A Schur complement for atoms coupled to cavities on two squares that share a corner

The bonds ⟨ij⟩ are 1–2, 1–3, 2–4, 3–4, 4–5, 4–6, 5–7, 6–7. N bosonic excitations hop by −Σ t(bᵢ†bⱼ + bⱼ†bᵢ). On sites 1, 2, 3, 5, 6 and 7 a two-level atom holds at most one, at energy δ, and elsewhere a cavity holds any number, at energy 0. Enclose the lowest eigenvalue E₀ for
  N = 2; t = 1; δ = 4

Bounds, including intermediate ones, are rounded outwards (lower ones down, upper ones up). Percentages come from the rounded numbers as printed.

Use the symmetric wavefunction ψ of the N positions, labelled by the sites' occupations. A hop from a site with n bosons then carries a factor n. No off-diagonal element is positive, so by Perron–Frobenius some ground state is nonnegative and has every symmetry. Up to the site permutations (1 7)(2 5 3 6) and (2 3), the amplitudes (with their weights) are ψ₁ on 1100000 (8), ψ₂ on 1001000 (4), ψ₃ on 1000100 (8), ψ₄ on 1000001 (2), ψ₅ on 0110000 (4), ψ₆ on 0101000 (8), ψ₇ on 0100100 (8), ψ₈ on 0002000 (1). The weight w counts the configurations that share an amplitude, times N!/Π nᵢ!. H is symmetric for the squared norm Σ wψ², and ⟨H⟩ = Σ wψ(Hψ)/Σ wψ². On the amplitudes, H acts as
  (Hψ)₁ = 8ψ₁ − ψ₂ − ψ₅
  (Hψ)₂ = −2ψ₁ + 4ψ₂ − 2ψ₃ − 2ψ₆
  (Hψ)₃ = −ψ₂ + 8ψ₃ − ψ₄ − 2ψ₇
  (Hψ)₄ = −4ψ₃ + 8ψ₄
  (Hψ)₅ = −2ψ₁ + 8ψ₅ − 2ψ₆
  (Hψ)₆ = −ψ₂ − ψ₅ + 4ψ₆ − 2ψ₇ − ψ₈
  (Hψ)₇ = −2ψ₃ − 2ψ₆ + 8ψ₇
  (Hψ)₈ = −8ψ₆

Single out ψ₈, which has the lowest diagonal entry. Call its index a, and write Hₐₖ for the coefficient of ψₖ in (Hψ)ₐ. The block Q of the other amplitudes has no positive off-diagonal element. So for any positive vector u, it exceeds the diagonal matrix of the ratios dₖ = (Qu)ₖ/uₖ by a sum of squares. Eliminating those amplitudes then proves H ≥ E, if E is below every dₖ and Σₖ HₐₖHₖₐ/(dₖ − E) ≤ Hₐₐ − E. With u = (1, 2, 1, 1, 1, 3, 1) the ratios are 5, −1, 3, 4, 0, 7/3, 0, and E = −1.9 passes:
  8/(7/3 + 1.9) ≤ 1.8898 ≤ 1.9.

With u = (1, 4, 1, 1, 2, 8, 2) the ratios are 2, −1, −1, 4, −1, 11/4, −1, and E = −1.77 passes:
  8/(11/4 + 1.77) ≤ 1.7700 ≤ 1.77.

For an upper bound, ψ = (0, 2, 0, 0, 1, 5, 1, 23) has Hψ = (−3, −2, −4, 0, −2, −8, −2, −40) and ⟨H⟩ = (−16 − 8 − 320 − 16 − 920)/(16 + 4 + 200 + 8 + 529) = −1280/757 ≤ −1.6908. Second-order perturbation theory, Hₐₐ − Σₖ HₐₖHₖₐ/(Hₖₖ − Hₐₐ), gives −2, provably too low.

Hence −1.77 ≤ E₀ ≤ −1.6908, a gap of 4.7% of the trial energy's depth below the best unsymmetrized configuration (at 0). Numerically (uncertified) E₀ ≈ −1.7209, so the lower bound has 62% of the slack.